Ising model on the centred rectangular lattice, with J₁, J₂, J₃, W and h

The infinite centred rectangular lattice consists of the integer points (x, y) with x + y even, with metric R² = x² + 2y². Each site has a spin σ = ±1, and H = Σ J σᵢσⱼ + Σ W σᵢσⱼσₖ − Σ h σᵢ, counting each pair once, with couplings labelled by symmetry class. W acts on every image of the triangle (0,0), (2,0), (1,1) (2 per site).

class | R² | example | pairs per site
1 | 3 | (0,0) to (1,1) | 2
2 | 4 | (0,0) to (2,0) | 1
3 | 8 | (0,0) to (0,2) | 1

Bound the ground-state energy per site, E₀, for (J₁, J₂, J₃, W, h) = (4, 1, 3, −1, 11), (4, 2, −2, −2, 1), (3, 1, 2, 1, 10), (4, 3, 3, 2, 1) and (3, 3, −2, 1, 1).

With spatial averages M = ⟨σ⟩, C = ⟨σᵢσⱼ⟩ and T = ⟨σᵢσⱼσₖ⟩, the energy per site is E = 2J₁C₁ + J₂C₂ + J₃C₃ + 2WT − hM. An inequality that holds in every state of a small cluster can be averaged over all the cluster's symmetry images. That makes it a linear constraint on these moments in any configuration, periodic or not. Below, a, b, c, … are the values on a cluster's sites, in order, and brackets give the classes of their pairs. Each step adds a constraint that the last optimum violates, and minimizes E again. The steps were picked from a wider search, with the final certificate known.

For (4, 1, 3, −1, 11), E = −11M + 8C₁ + C₂ + 3C₃ − 2T. Term by term, E ≥ −25 at the moments (M, C₁, C₂, C₃, T) = (1, −1, −1, −1, 1).
On the pair a (0,0), b (1,1) [in class 1], L₁ = ⟨(1−a)(1−b)⟩ = 1 − 2M + C₁ ≥ 0. It was −2 at the last optimum; now linear programming gives E ≥ −14 at (0, −1, −1, −1, 1).
On the triangle a (0,0), b (1,1), c (0,2) [ab, bc in class 1; ac in 3], ⟨(a+b+c)²⟩ = 3 + 4C₁ + 2C₃ ≥ 1, as the sum is odd, so L₂ = 1 + 2C₁ + C₃ ≥ 0. It was −2; now E ≥ −23/2 at (1/2, 0, −1, −1, 1).
On (0,0), (0,2) [in class 3], L₃ = ⟨(1−a)(1−b)⟩ = 1 − 2M + C₃ ≥ 0. It was −1; now E ≥ −31/3 at (1/3, −1/3, −1, −1/3, 1).
On (0,0), (2,0) [in class 2], L₄ = ⟨(1−a)(1−b)⟩ = 1 − 2M + C₂ ≥ 0. It was −2/3; now E ≥ −29/3 at (1/3, −1/3, −1/3, −1/3, 1).
On (0,0), (2,0), (1,1) [ac, bc in 1; ab in 2; abc in T], L₅ = ⟨(1−a)(1−b)(1−c)⟩ = 1 − 3M + 2C₁ + C₂ − T ≥ 0. It was −2; now E ≥ −7 at (1/3, −1/3, 1, −1/3, 1/3).
The certificate is E + 7 = L₁ + (3/2)L₂ + (3/2)L₃ + 2L₅ + (1 − C₂), in which no term is negative. From above, a search of periodic cells suggests σ = −1 only where y ≡ 0 mod 3 (3-site cell). Per cell 4 of 6, 0 of 3 and 2 of 3 pairs are antiparallel, which matches the optimum, so E₀ = −7.
Relative to the ordering energy (a uniformly random configuration’s energy minus this one’s), 7, the gap went 257%, 100%, 64%, 48%, 38%, 0, and dropping one constraint reopens it to 11% (L₁), 43% (L₂), 21% (L₃) or 38% (L₅). For general couplings the multipliers are (2J₁ − 2J₃ + 10W + h)/3 on L₁, (4J₁ + 2J₃ + 2W − h)/6 on L₂, (4J₃ + h − 4J₁ − 2W)/6 on L₃, −2W on L₅ and −J₂ − 2W on (1 − C₂). Varying h alone, the proof holds for 8 ≤ h ≤ 20. Above 20 the structure is beaten by σ = +1 everywhere, with moments (1, 1, 1, 1, 1).

For (4, 2, −2, −2, 1), E = −M + 8C₁ + 2C₂ − 2C₃ − 4T. With L₁ to L₅, E ≥ −15 at (−1, −1, −1, 1, 1).
On (0,0), (2,0), (1,1) [ac, bc in 1; ab in 2], (a+b+c)² ≥ 1 gives L₆ = 1 + 2C₁ + C₂ ≥ 0. It was −2; now E ≥ −35/3 at (−1/3, −1, 1, 1, 1).
On (0,0), (2,0), (1,1) [ab in class 2; abc in T], ⟨(1−a)(1+b)(1+c) + (1+a)(1−b)(1+c)⟩ = 2 + 2M − 2C₂ − 2T, so L₇ = 1 + M − C₂ − T ≥ 0. It was −4/3; now E ≥ −9 at (−1/3, −1/3, −1/3, 1, 1).
The certificate is E + 9 = L₅ + 3L₆ + 2L₇ + 2(1 − C₃) + (1 − T). Take σ = +1 only where x ≡ 0 mod 3 (3-site cell). Per cell 4 of 6, 2 of 3 and 0 of 3 pairs are antiparallel, which matches the optimum, so E₀ = −9.
Relative to the ordering energy, 9, the gap went 67%, 30%, 0, and dropping one constraint reopens it to 18% (L₅), 67% (L₆) or 30% (L₇). For general couplings the multipliers are (J₁ − J₂ + h)/3 on L₅, (2J₁ + J₂ − h)/3 on L₆, J₁ − J₂ on L₇, −J₃ on (1 − C₃) and (4J₂ − 4J₁ − 6W − h)/3 on (1 − T). Varying J₂ alone, the proof holds for 5/4 ≤ J₂ ≤ 4. Below 5/4 the structure is beaten by σ = −1 only where x ≡ 0 mod 2 (2-site cell), with moments (0, −1, 1, 1, 0).

For (3, 1, 2, 1, 10), E = −10M + 6C₁ + C₂ + 2C₃ + 2T. With L₁ to L₇, E ≥ −25/3 at (1/3, −1/3, −1/3, −1/3, −1).
On the rhombus a (1,−1), b (0,0), c (2,0), d (1,1) [ab, ac, bd, cd in 1; bc in 2; ad in 3], ⟨(a+b+c+d−1)²⟩ = 5 − 8M + 8C₁ + 2C₂ + 2C₃ ≥ 1, so L₈ = 2 − 4M + 4C₁ + C₂ + C₃ ≥ 0. It was −4/3; now E ≥ −7 at (1/2, 0, 0, 0, −1).
On the sites of L₇, ⟨(1−a)(1+b)(1−c) + (1+a)(1−b)(1−c)⟩ = 2 − 2M − 2C₂ + 2T, so L₉ = 1 − M − C₂ + T ≥ 0. It was −1/2; now E ≥ −19/3 at (1/3, 0, −1/3, −1/3, −1).
On the sites of L₅, L₁₀ = ⟨(1−a)(1−b)(1+c)⟩ = 1 − M − 2C₁ + C₂ + T ≥ 0. It was −2/3; now E ≥ −6 at (1/2, 0, 0, 0, −1/2).
The certificate is E + 6 = (1/4)L₃ + (1/4)L₄ + (7/4)L₈ + (3/2)L₉ + (1/2)L₁₀. Take σ = −1 only at (0,0), with periods (2,2), (2,−2) (4-site cell). Per cell 4 of 8, 2 of 4 and 2 of 4 pairs are antiparallel, which matches the optimum, so E₀ = −6.
Relative to the ordering energy, 6, the gap went 39%, 17%, 5.6%, 0, and dropping one constraint reopens it to 5.6% (L₃), 39% (L₈), 17% (L₉) or 5.6% (L₁₀). Dropping just L₄ costs nothing. The simpler choice of σ = −1 only where x ≡ 0 mod 3 (3-site cell) has moments (1/3, −1/3, −1/3, 1, −1), so the certificate's nonzero term is L₃ = 4/3, and it lies (1/4)·(4/3) = 1/3 above the lower bound.

For (4, 3, 3, 2, 1), E = −M + 8C₁ + 3C₂ + 3C₃ + 4T. With L₁ to L₁₀, E ≥ −9 at (0, −1/4, −1/2, −1/2, −1).
On the sites of L₅, L₁₁ = ⟨(1+a)(1+b)(1+c)⟩ = 1 + 3M + 2C₁ + C₂ + T ≥ 0. It was −1; now E ≥ −55/7 at (1/7, −1/7, −1/7, −5/7, −1).
On the rhombus a (1,−1), b (0,0), c (2,0), d (1,1), add these lines, whose means follow the arrows:
  ad → C₃
  abc + bcd → 2T
Over 2⁴ states the least sum is −1, so L₁₂ = 1 + C₃ + 2T ≥ 0. It was −12/7; now E ≥ −6 at (0, 0, −1, −1, 0).
The certificate is E + 6 = (13/10)L₈ + (7/5)L₁₁ + (13/10)L₁₂ + (3/10)(1 + C₂) + (2/5)(1 + C₃). Take σ = −1 only where x − y ≡ 0 mod 4 (2-site cell). Per cell 2 of 4, 2 of 2 and 2 of 2 pairs are antiparallel, which matches the optimum, so E₀ = −6.
Relative to the ordering energy, 6, the gap went 50%, 31%, 0, and dropping one constraint reopens it to 3.3% (L₈) or 31% (L₁₂). Dropping just L₁₁ costs nothing. As C₁ = (3/20)L₈ + (1/5)L₁₁ − (1/10)L₁₂ − (7/20)(1 + C₂) − (1/20)(1 + C₃), any configuration within ε of E₀ has −(7/6)ε ≤ C₁ ≤ (1/7)ε.

For (3, 3, −2, 1, 1), E = −M + 6C₁ + 3C₂ − 2C₃ + 2T. With L₁ to L₁₂, E ≥ −22/3 at (1/3, −1/3, −1/3, 1, −1).
The certificate is E + 22/3 = (1/3)L₁ + (1/6)L₄ + (17/6)L₆ + 2(1 − C₃) + 2(1 + T). Take σ = −1 only where x ≡ 0 mod 3 (3-site cell). Per cell 4 of 6, 2 of 3 and 0 of 3 pairs are antiparallel, which matches the optimum, so E₀ = −22/3.
The simpler choice of σ = −1 only where x ≡ 0 mod 2 (2-site cell) has moments (0, −1, 1, 1, 0), so the certificate's nonzero terms are L₄ = 2 and 1 + T = 1, and it lies (1/6)·2 + 2·1 = 7/3 above the lower bound.

The searches whose results were kept took 0.5 s.